Proving the ground-state spin of a dimer of σ-bonded four-orbital ions with three electrons as Hund's coupling varies

The cluster has eight orbitals and three electrons, with model parameters in eV:
- ions A and B: orbitals σ, a, b and c at ε = 0; U = 1.5, J = 0.3
Each atom has Σ εᵢnᵢ + U Σ nᵢ↑nᵢ↓, plus Kanamori's (U − 5J/2)nᵢnⱼ − 2J Sᵢ·Sⱼ + J(c†ᵢ↑c†ᵢ↓cⱼ↓cⱼ↑ + h.c.) for each pair of its orbitals. The hopping −t Σσ (c†ᵢσ cⱼσ + h.c.) has t = 0.4 for A(σ)–B(σ).

Let H(λ) be this Hamiltonian with J multiplied by λ. E(S) is the finite model's lowest energy with three electrons and total spin S. Which spin is lowest at each point of 0.4 ≤ λ ≤ 1?

Lower bounds are rounded down (after a tiny safety margin that can shift even round values), intervals where the spin is proved are rounded inwards, and those that contain a crossing outwards. Percentages come from the printed intervals.

Values on a grid prove nothing in between, but each E is a minimum of functions linear in λ, and so is concave. It therefore lies above the chord through any two lower bounds, between their points, and below the straight line ⟨H(λ)⟩ of any one trial state, whose slope is that state's energy of the J terms per unit λ. The lower bounds below come from verified Cholesky factorizations (the numbers of multiplets are 168 for S = 1/2 and 56 for S = 3/2; 0.07 s in all), and the lines from the lowest state at each point, rounded upwards.

λ | E(1/2) ≥ | line above E(1/2) | E(3/2) ≥ | line above E(3/2)
0.4 | 0.6755 | 0.9227 − 0.6178λ | 0.7399 | 1.1001 − 0.8999λ
0.67 | 0.4973 | 0.9648 − 0.6976λ | 0.4969 | 1.1001 − 0.8999λ
0.7 | 0.4763 | 0.97 − 0.7051λ | 0.4699 | 1.1001 − 0.8999λ
1 | 0.2547 | 1.0237 − 0.7688λ | 0.1999 | 1.1001 − 0.8999λ

The points were chosen one at a time, each near the middle of a long stretch that was still open. Using every interval's chords and the lines from its two ends, they decide this much:

point added | proved | share of the range left open
0.4 and 1 | S = 1/2 on (0.4, 0.627); S = 3/2 on (0.726, 1) | 17%
0.7 | S = 1/2 on (0.4, 0.666); S = 3/2 on (0.675, 1) | 1.5%
0.67 | S = 1/2 on (0.4, 0.6674); S = 3/2 on (0.6695, 1) | 0.35%

The doublet and the quartet cross somewhere in 0.6674 ≤ λ ≤ 0.6695. At λ = 0.67 their lines' slopes are −0.6976 and −0.8999, so raising λ favours the quartet.